Do 6fσ and 6gσ cross in OB¹²⁺?

An electron in ℝ³ has H = −½Δ − 8/r_A − 5/r_B in atomic units, with A and B fixed R apart. In ξ = (r_A+r_B)/R and η = (r_B−r_A)/R, the level 6fσ has axial angular momentum m = 0, 2 nodes in ξ and 3 nodes in η, and 6gσ has m = 0, one node in ξ and 4 nodes in η (the names are those of the united atom). Are their energies E(R) ever equal?

Bounds are rounded outwards (lower ones down, upper ones up). The column "apart by at least" and the percentage come from the printed bounds.

6fσ starts from charge 13's 6f as −169/72 − 0.1987R². 3sσ, 4pσ, 5dσ and 6fσ never cross, so at large R they end at −32/9 (n = 3 on A), −2 (n = 4 on A), −25/18 (n = 3 on B) and −32/25 (n = 5 on A), 6fσ with parabolic numbers n₁ = 2, n₂ = 2. There it is about −32/25 − 5/R.
6gσ starts from charge 13's 6g as −169/72 − 0.09032R². 2sσ, 3pσ, 4dσ, 5fσ and 6gσ never cross, so at large R they end at −8 (n = 2 on A), −32/9 (n = 3 on A), −25/8 (n = 2 on B), −2 (n = 4 on A) and −25/18 (n = 3 on B), 6gσ with parabolic numbers n₁ = 1, n₂ = 1. There it is about −25/18 − 8/R.
These series put 6fσ lower at small R and 6gσ lower at large R.

With E = −2p²/R², 2r_Ar_B(H−E) is the sum of X = −∂(ξ²−1)∂ + p²(ξ²−1) − 13Rξ on ξ > 1 and Y = −∂(1−η²)∂ + p²(1−η²) − 3Rη on |η| < 1. 6fσ pairs X's third eigenvalue α with Y's fourth β, and 6gσ the second with the fifth. As α + β grows with p and vanishes at the level, a level is above a trial energy exactly when its α + β > 0 there. On Laguerre and Legendre series, X and Y are diagonal plus a sum of squares. Dropping the squares beyond a cut gives exact floors under α and β, and zeroing the coefficients beyond it gives ceilings.
At R = 1.5 and p = 1.75, 6fσ has α ≤ −14.6 and β ≤ 13.8, so α + β ≤ −0.8; 6gσ has α ≥ −21.2 and β ≥ 21.6, so α + β ≥ 0.4. So 6fσ < −2(1.75/1.5)² < 6gσ.
At R = 2.5 and p = 3, 6fσ has α ≥ −16 and β ≥ 17, so α + β ≥ 1; 6gσ has α ≤ −26 and β ≤ 25, so α + β ≤ −1. So 6gσ < −2(3/2.5)² < 6fσ.
Hence they cross between 1.5 and 2.5. At 2.5, cuts at N Laguerre and L Legendre terms give:
N | L | 6gσ | 6fσ | apart by at least | time
4 | 6 | [−3.42, −3.06] | [−2.83, −2.73] | 0.23 | 10 ms
5 | 8 | [−3.140, −3.128] | [−2.766, −2.764] | 0.362 | 10 ms

Bisecting [1.5, 2.5], with cuts that enclose each level to 1/30 of their difference before rounding:
R | 6fσ | 6gσ | lower | N, L (each the larger of the two levels')
2 | [−2.85, −2.83] | [−2.96, −2.95] | 6gσ | 5, 8
1.8 | [−2.856, −2.854] | [−2.838, −2.837] | 6fσ | 5, 9
1.9 | [−2.850, −2.848] | [−2.900, −2.899] | 6gσ | 5, 9
1.85 | [−2.853, −2.852] | [−2.870, −2.869] | 6gσ | 5, 9
1.82 | [−2.8542, −2.8540] | [−2.8504, −2.8501] | 6fσ | 6, 9
1.84 | [−2.8531, −2.8530] | [−2.8630, −2.8628] | 6gσ | 6, 9
1.83 | [−2.8537, −2.8535] | [−2.8567, −2.8565] | 6gσ | 6, 9
1.825 | [−2.85384, −2.85382] | [−2.85342, −2.85340] | 6fσ | 6, 10
A crossing lies in [1.825, 1.83], a range of 0.27%. The product RE falls as R grows, by the virial theorem, so the energy there is between 1.83×(−2.8536)/1.825 ≥ −2.862 and 1.825×(−2.8538)/1.83 ≤ −2.846, using long cuts for 6fσ's floor at 1.83 and its ceiling at 1.825.

There, uncertified, 6fσ has kinetic energy 2.76, ⟨ξ⟩ = 2.09 and ⟨η⟩ = −0.10 in its eigenfunctions of X and Y, and 6gσ has 4.01, 1.83 and −0.07, so the slopes differ by 1.25/1.83 ≈ 0.68. Both have m = 0, yet the non-crossing rule fails, because α is a further conserved quantity: about −14.7 for 6fσ and −22.6 for 6gσ.

Since RE falls, on a stretch [x, y] the difference 6fσ − 6gσ is at least (y × 6fσ's floor at y − x × 6gσ's ceiling at x)/y:
on [3.7, 5], (3.7×3.13 − 5×2.25)/5 ≥ 0.0662;
on [3.03, 3.7], (3.03×3.17 − 3.7×2.52)/3.7 ≥ 0.0759;
on [2.64, 3.03], (2.64×3.15 − 3.03×2.66)/3.03 ≥ 0.0845;
on [2.5, 2.64], (2.5×3.12 − 2.64×2.74)/2.64 ≥ 0.214.
That excludes a crossing from 2.5 to 5.